Consistent marginals for the spin-1 Heisenberg J₁–J₂ chain with rhombic anisotropy and a field along z

Each site n ∈ ℤ has a spin Sₙ of length 1 (ħ = 1), and

H = Σₙ [Sₙ·Sₙ₊₁ + 0.25 Sₙ·Sₙ₊₂ − 0.5 [(Sˣₙ)² − (Sʸₙ)²] − 1.5 Sᶻₙ].

Bound the ground-state energy per site, e, by requiring a cluster's density matrix to look translation invariant.

Gaps and percentages come from the printed, rounded numbers, unless stated otherwise.

On S₁S₂S₃, sharing each term equally among its copies gives

K = (1/2) (S₁·S₂ + S₂·S₃) + (1/4) S₁·S₃ − (1/6) [(Sˣ₁)² − (Sʸ₁)² + (Sˣ₂)² − (Sʸ₂)² + (Sˣ₃)² − (Sʸ₃)²] − (1/2) (Sᶻ₁ + Sᶻ₂ + Sᶻ₃),

whose translates add up to H. The sectors of K begin at −1.810 for even parity of the number of steps down from all spins up and −1.451 for odd. So e ≥ −1.810 (bounds are verified and rounded outwards). Averaged over translations, the true state has the same reduced density matrix (marginal) on S₁S₂ and S₂S₃, and minimizing ⟨K⟩ under that condition raises the bound to −1.552. To see what matters, each row below requires one more operator to have the same mean on all its copies in the cluster. Each was picked for its gain and simplicity, from up to 13 tried at that step.

operator | copies' means in the previous optimal density matrix | e ≥ | part of the full gain so far | lost if only this row is dropped (from unrounded values)
Sᶻₙ | 0.71, −0.46, 0.71 | −1.615 | 76% | 1%
(Sˣₙ)² − (Sʸₙ)² | 0.55, 0.31, 0.55 | −1.566 | 95% | 2%
Sᶻₙ(Sˣₙ₊₁)² | 0.253, 0.281 | −1.565 | 95% | 1%
(Sˣₙ)²Sᶻₙ₊₁ | 0.278, 0.254 | −1.564 | 95% | 1%
(Sᶻₙ)² | 0.715, 0.696, 0.715 | −1.563 | 96% | 2%
Sᶻₙ(Sᶻₙ₊₁)² | 0.139, 0.120 | −1.562 | 96% | 1%
(Sᶻₙ)²Sᶻₙ₊₁ | 0.118, 0.148 | −1.559 | 97% | 1%

The multipliers of these conditions add terms that cancel between translates. Rounded, they give the certificate

K′ = 0.5 S₁·S₂ + 0.5 S₂·S₃ + 0.25 S₁·S₃ − 0.1 [(Sˣ₁)² − (Sʸ₁)²] − 0.3 [(Sˣ₂)² − (Sʸ₂)²] − 0.1 [(Sˣ₃)² − (Sʸ₃)²] − 0.35 Sᶻ₁ − 0.8 Sᶻ₂ − 0.35 Sᶻ₃ − 0.2 Sᶻ₁(Sˣ₂)² + 0.2 Sᶻ₂(Sˣ₃)² + 0.2 (Sˣ₁)²Sᶻ₂ − 0.2 (Sˣ₂)²Sᶻ₃ + 0.25 (Sᶻ₁)² − 0.5 (Sᶻ₂)² + 0.25 (Sᶻ₃)² + 0.15 Sᶻ₁(Sᶻ₂)² − 0.15 Sᶻ₂(Sᶻ₃)² − 0.15 (Sᶻ₁)²Sᶻ₂ + 0.15 (Sᶻ₂)²Sᶻ₃.

The sectors of K′ begin at −1.5652 for even parity and −1.539 for odd. So e ≥ −1.566. The last row's −1.559 uses the multipliers before rounding, and the full −1.552 uses all the conditions, in separate certificates.

Matrix-product states of bond dimension χ give e ≤ −1.465 (χ = 2), −1.483 (χ = 4) and −1.484 (χ = 16 to 32). The best product state found has −1.275, so the correlation energy is about 0.209. The table's three lower bounds impose no condition, equal means for the terms of H, and equal marginals. The gap from the third to −1.484 is given relative to the correlation energy.

cluster | states | no condition | terms of H | marginals | gap | time
S₁S₂S₃ | 27 | −1.810 | −1.566 | −1.552 | 33% | 0.4 s
S₁…S₄ | 81 | −1.655 | −1.520 | −1.507 | 11% | 0.09 s
S₁…S₅ | 243 | −1.641 | −1.507 | −1.502 | 8.6% | 3 s

Hence −1.502 ≤ e ≤ −1.484. The lower bound comes from the marginals on S₁…S₅, by a separate certificate that is not printed. On S₁…S₅, operators outside H close 22% of the gap left at −1.507.

uncertified mean (a selection) | optimum on 3 spins | on 5 | trial state
Sₙ·Sₙ₊₁ | −1.120 | −1.147 | −1.096
Sₙ·Sₙ₊₂ | 0.772 | 0.752 | 0.774
(Sˣₙ)² − (Sʸₙ)² | 0.354 | 0.387 | 0.398
Sᶻₙ | 0.299 | 0.233 | 0.255
Sᶻₙ(Sˣₙ₊₁)² | 0.279 | 0.251 | 0.270
(Sˣₙ)²Sᶻₙ₊₁ | 0.279 | 0.251 | 0.270
(Sᶻₙ)² | 0.692 | 0.686 | 0.667
Sᶻₙ(Sᶻₙ₊₁)² | 0.163 | 0.121 | 0.126

The optimum has entropy 0.44 bits on S₁S₂S₃ but 1.44 on S₁S₂, a drop that no translation-invariant state can have. On S₁…S₅ the drop is 1.3 bits.

With coefficient g on O = Sᶻₙ, equal marginals within S₁…S₄ and freshly optimized trial states with χ ≤ 16 give:

g | e ≥ | e ≤ | product state | gap | ⟨O⟩ at the optimum | in the trial state
−0.375 | −1.344 | −1.314 | −1.037 | 11% | 0.023 | 0.052
−0.75 | −1.368 | −1.345 | −1.084 | 8.8% | 0.120 | 0.116
−1.5 | −1.507 | −1.484 | −1.275 | 11% | 0.248 | 0.255
−2.25 | −1.745 | −1.730 | −1.593 | 11% | 0.392 | 0.406
−3 | −2.1055 | −2.1017 | −2.0391 | 6.1% | 0.587 | 0.589